Lowest level of a polyomino of 17 squares with free and hard walls

A B · · ·
C D E · ·
F G H I ·
J K L · ·
M N O P Q

In the union of these 17 unit squares, a particle has the energy ∫|∇ψ|² + ∮αψ², so that ∂ψ/∂n + αψ = 0 on the boundary. Here α = ∞ (hard, ψ = 0) along the left of ACFJM, the top of E and the top of I; and α = 0 (free, or Neumann) on every other wall. Bound the lowest eigenvalue λ, in the continuum. Then bound the probabilities of some well-occupied squares.

Bounds, including those on probabilities, are rounded outwards (lower ones down, upper ones up). Gaps and the probabilities' ranges come from the printed bounds.

Along a straight run of squares, the energy per unit probability is at least the lowest level of an interval with the same length and end coefficients.

direction | runs | length | α at the ends | level ≥
along x | AB | 2 | 0, ∞ | 0.6168
along x | CDE, JKL | 3 | 0, ∞ | 0.2741
along x | FGHI | 4 | 0, ∞ | 0.1542
along x | MNOPQ | 5 | 0, ∞ | 0.0986
along y | ACFJM, BDGKN | 5 | 0, 0 | 0
along y | EHLO | 4 | 0, ∞ | 0.1542
along y | I | 1 | 0, ∞ | 2.4674
along y | P, Q | 1 | 0, 0 | 0

No square's two runs are cheaper than M's, so slicing gives λ ≥ 0.0986.

From above, try a piecewise bilinear ψ with these corner values:

 0  0  0  ·  ·  ·
 0  0  0  0  ·  ·
 0  1  1  0  0  ·
 0  2  4  3  1  ·
 0  3  7 11 18 20
 0  4  8 13 18 20

Summed over A to Q, ∫|∇ψ|² = (0 + 0 + 4 + 6 + 4 + 16 + 34 + 60 + 34 + 40 + 82 + 220 + 76 + 102 + 136 + 226 + 24)/6 = 532/3 and ∫ψ² = (0 + 0 + 4 + 12 + 4 + 28 + 160 + 174 + 52 + 76 + 616 + 1510 + 148 + 1140 + 3490 + 8212 + 13008)/36 = 14317/18. So λ ≤ 3192/14317 ≤ 0.2230.

Hersch's method gives each shared edge its own number p, and adds p∫ψ² over that edge to the energy on one side and −p∫ψ² on the other, which changes nothing in total. Each square then separates into intervals with these Robin coefficients at their ends (α at walls), and λ is at least the lowest square's level. The table gives each interval's two coefficients and its ground state, with rounded constants and coordinates measured within the square, and adds up the exact levels, each rounded down.

square | x ends: ground state | y ends: ground state | level ≥
A | (∞, −0.721): sin(0.890x) | (−0.5, 0): cosh(0.772(1−y)) | 0.7917 − 0.5956 = 0.1961
B | (0.721, 0): cos(0.759(1−x)) | (−0.338, 0): cosh(0.616(1−y)) | 0.5767 − 0.3798 = 0.1969
C | (∞, −0.792): sin(0.774x) | (−0.593, 0.5): cosh(0.634(1−y) + 1.1) | 0.5986 − 0.4017 = 0.1969
D | (0.792, 0.453): cos(1.05x − 0.65) | (−0.828, 0.338): cosh(0.954(1−y) + 0.37) | 1.1066 − 0.9103 = 0.1963
E | (−0.453, 0): cosh(0.728(1−x)) | (−0.745, ∞): sin(0.853(1−y)) | −0.5304 + 0.7271 = 0.1967
F | (∞, −0.879): sin(0.595x) | (−0.475, 0.593): sinh(0.397(1−y) + 0.81) | 0.3543 − 0.1576 = 0.1967
G | (0.879, −0.205): cos(0.633x − 0.95) | (−0.574, 0.828): sinh(0.452(1−y) + 0.61) | 0.4011 − 0.2043 = 0.1968
H | (0.205, 1.366): cos(1.09x − 0.19) | (−0.953, 0.745): cosh(0.991(1−y) + 0.98) | 1.1789 − 0.9820 = 0.1969
I | (−1.366, 0): cosh(1.51(1−x)) | (0, ∞): cos(πy/2) | −2.2712 + 2.4674 = 0.1962
J | (∞, −0.97): sin(0.299x) | (−0.243, 0.475): cos(0.329y + 0.64) | 0.0894 + 0.1081 = 0.1975
K | (0.97, −0.422): sin(0.342x + 0.34) | (−0.31, 0.574): sin(0.281(1−y) + 0.46) | 0.1171 + 0.0790 = 0.1961
L | (0.422, 0): cos(0.607(1−x)) | (−0.587, 0.953): sinh(0.415(1−y) + 0.47) | 0.3688 − 0.1726 = 0.1962
M | (∞, −1.009): sinh(0.164x) | (0, 0.243): cos(0.474y) | −0.0271 + 0.2245 = 0.1974
N | (1.009, −0.55): sinh(0.289x + 0.29) | (0, 0.31): cos(0.530y) | −0.0833 + 0.2804 = 0.1971
O | (0.55, −0.543): sinh(0.539x + 2.3) | (0, 0.587): cos(0.699y) | −0.2910 + 0.4882 = 0.1972
P | (0.543, −0.21): cos(0.444x − 0.89) | (0, 0): 1 | 0.1968
Q | (0.21, 0): cos(0.443(1−x)) | (0, 0): 1 | 0.1960

Hence λ ≥ 0.1960, set by Q. Subdividing tightens this. Each row below uses the optimal p on its grid for the lower bound, and Rayleigh–Ritz with piecewise biquadratic functions for the upper one. Graded parts grow as 1:3:5:… from both ends.

parts per side | numbers p | functions | lower | upper | gap/upper | time
1 | 23 | 74 | 0.1965 | 0.2082 | 5.6% | 7 ms
2 equal | 114 | 286 | 0.2002 | 0.2064 | 3.0% | 20 ms
4 graded | 500 | 1118 | 0.2031 | 0.2053 | 1.1% | 70 ms
8 graded | 2088 | 4414 | 0.20423 | 0.20497 | 0.36% | 0.2 s
16 graded | 8528 | 17534 | 0.20462 | 0.20488 | 0.13% | 1.2 s

Add a potential ±v where the ground state has probability P. As a trial state it gives λ(±v) ≤ λ ± vP, so with λ ≤ 0.20488, Hersch's lower bounds on λ(+v) and λ(−v) confine P.

place | v | λ(+v) ≥ | λ(−v) ≥ | proved range of P | best trial state
Q | 0.05 | 0.22678 | 0.18122 | 43.8% to 47.4% | 45.6%
P | 0.1 | 0.23342 | 0.17463 | 28.5% to 30.3% | 29.4%
O | 0.1 | 0.21585 | 0.19246 | 10.9% to 12.5% | 11.7%
L | 0.2 | 0.21330 | 0.19449 | 4.2% to 5.2% | 4.7%